Gap of a valence-bond solid of spins 3/2 and 2

An infinite chain repeats the sites A, B, C, D, of spins 3/2, 3/2, 2, 2. H = Σhᵢ has 4P(3) on AB, P(5/2) + P(7/2) on BC, 2P(3) + 2P(4) on CD and P(5/2) + P(7/2) on DA, where P(J) projects two neighbours on total spin J. Bound the bulk gap Δ.

All bounds are rounded outwards (lower ones down, upper ones up). The percentage width comes from the printed bounds, as does the percentage after “at least”, which is rounded down.

The ground state Ω has n = 1, 2, 2, 2 spin-½ singlets on AB, BC, CD, DA, which caps J at 2, 3/2, 2, 3/2, and is unique by the AKLT argument. With x = Sᵢ·Sᵢ₊₁:
AB: J = 0, 1, 2, 3 has x = −15/4, −11/4, −3/4, 9/4, so h = (4x + 15)(4x + 11)(4x + 3)/1440
BC, DA: J = 1/2, 3/2, 5/2, 7/2 has x = −9/2, −3, −1/2, 3, so h = −(2x + 9)(x + 3)(x − 4)/90
CD: J = 0, 1, 2, 3, 4 has x = −6, −5, −3, 0, 4, so h = −(x + 6)(x + 5)(x + 3)(3x − 14)/630

Upper bounds. The single mode ΣuᵢSᵢᶻΩ is orthogonal to Ω. Sᵢᶻ raises a bond's total spin J by at most 1, so the bond costs K|uᵢ − uᵢ₊₁|², with K the product of the top J's probability, the mean squared matrix element and the first penalty. Correlations are ⟨SᵢᶻSⱼᶻ⟩ = (Sᵢ+1)(Sⱼ+1)/3 times −n/(n+2) for each bond between.
bond | J: probability | squared element | K | −n/(n+2)
AB | 0: 1/6, 1: 5/12, 2: 5/12 | 2 → 3: 7/20 | 7/12 | −1/3
BC | 1/2: 1/2, 3/2: 1/2 | 3/2 → 5/2: 7/10 | 7/20 | −1/2
CD | 0: 1/5, 1: 9/20, 2: 7/20 | 2 → 3: 4/5 | 14/25 | −1/2
DA | 1/2: 1/2, 3/2: 1/2 | 3/2 → 5/2: 7/10 | 7/20 | −1/2
For uᵢ = (−1)ⁱ a cell has energy 553/75 and squared norm 1619/69, so Δ ≤ 0.315. Multiplying uᵢ by 1, 1, 2, 2 on A, B, C, D changes these to 2639/150 and 4031/69, so Δ ≤ 0.302. Optimizing a plane wave that alters Ω's matrix-product tensors on 1, 2, 3 sites (19, 79, 303 parameters, 0.4 s) gives Δ ≤ 0.265, 0.224, 0.221 at a phase per cell of 0. On 2 sites, waves with Sᶻ = 0, 1, 2 give 0.224, 0.224, 0.602.

On three sites the penalized spins of the two bonds overlap by 6j symbols. The lowest sectors of h₁ + h₂ with several states in which both bonds can be penalized:
sites | total spin | bond spins | overlaps | least nonzero level
ABC | 1 | 3 × 5/2 | [[√2/10]] | 25E² − 125E + 98 = 0, E = (25 − √233)/10
ABC | 2 | 3 × 5/2,7/2 | [[3√21/35,√7/35]] | 4/5
ABC | 3 | 3 × 5/2,7/2 | [[9√7/35,√70/35]] | (E − 1)(25E² − 125E + 48) = 0, E = (25 − √433)/10
BCD | 3/2 | 5/2,7/2 × 3 | [[3√21/35], [√7/35]] | (E − 1)(25E² − 75E + 42) = 0, E = (15 − √57)/10
BCD | 5/2 | 5/2,7/2 × 3,4 | [[13√14/70,3√30/70], [3√42/70,√10/70]] | 875E⁴ − 5250E³ + 10295E² − 7260E + 1344 = 0, E = 0.2832
BCD | 7/2 | 5/2,7/2 × 3,4 | [[2√105/35,4/7], [√70/14,√6/14]] | (E − 3)(35E² − 105E + 66) = 0, E = 0.8964
DAB has the same least levels as ABC.
CDA has the same least levels as BCD.
Over all sectors, listed or not, the nonzero levels are at least 0.4191 on ABC and DAB; 0.2832 on BCD and CDA. As H² ≥ Σ(hᵢ + hᵢ₊₁)² − Σhᵢ², and h² is at most its largest weight times h, H² ≥ γH holds with γ, set by AB, equal to 0.4191 + 0.4191 − 4, which is not positive.

Lower bounds. Let εₘ be the least nonzero level of m consecutive terms with open ends. Terms more than 1 apart commute, so their products are ≥ 0, and ‖h‖ ≤ 4. Squaring the block and adding its translates, as Knabe did, then gives Δ ≥ (mεₘ − 4)/(m − 1), which no length below makes positive. More flexibly, a semidefinite program makes Σᵢⱼhᵢhⱼ/(m − |i − j|) − γΣhᵢ/m + Y⊗1 − 1⊗Y ≥ 0 on the block, where Y acts on the excited states of m − 1 terms, within each total spin. Over all translates Y cancels and only distant products are missing, so H² ≥ γH and Δ ≥ γ.
m | largest matrix | εₘ ≥ | its total spin and sites | unknowns in Y | γ | seconds
2 | 4 | 0.2832 | 5/2, BCD | 7 | fails (≈ −0.76) | 0.2
3 | 13 | 0.2712 | 1, BCDA | 92 | 0.0861 | 0.3
4 | 52 | 0.2546 | 5/2, ABCDA | 1225 | 0.202 | 2
5 | 216 | 0.2570 | 1, ABCDAB | – | not run | 0.4

What mattered at m = 4. Each version of that inequality is limited by a worst block state (uncertified), whose products at distance 0, 1, … add up to about the best γ, in units of its energy. With Y = 0 it has 16, 34, 34, 16% of its energy on successive terms (averaged over degenerate states), whereas Y forces equal shares, on average over where the block starts.
version | % of its energy in the leading parts of h | products by distance | γ
Y = 0 | BC(5/2): 32, DA(5/2): 32, CD(3): 27, AB(3): 5, the rest: 4 | 1.430, −1.674, 0.197, 0.003 | none
no products beyond distance 1 | BC(5/2): 31, DA(5/2): 31, CD(3): 20, AB(3): 9, the rest: 9 | 1.470, −1.630 | none
full | BC(5/2): 34, DA(5/2): 34, CD(3): 22, AB(3): 6, the rest: 4 | 1.400, −1.372, 0.170, 0.005 | 0.202

So 0.202 ≤ Δ ≤ 0.221, a width of 8.6% of the upper bound. The bound from the best explicit u above is too high by at least 36%.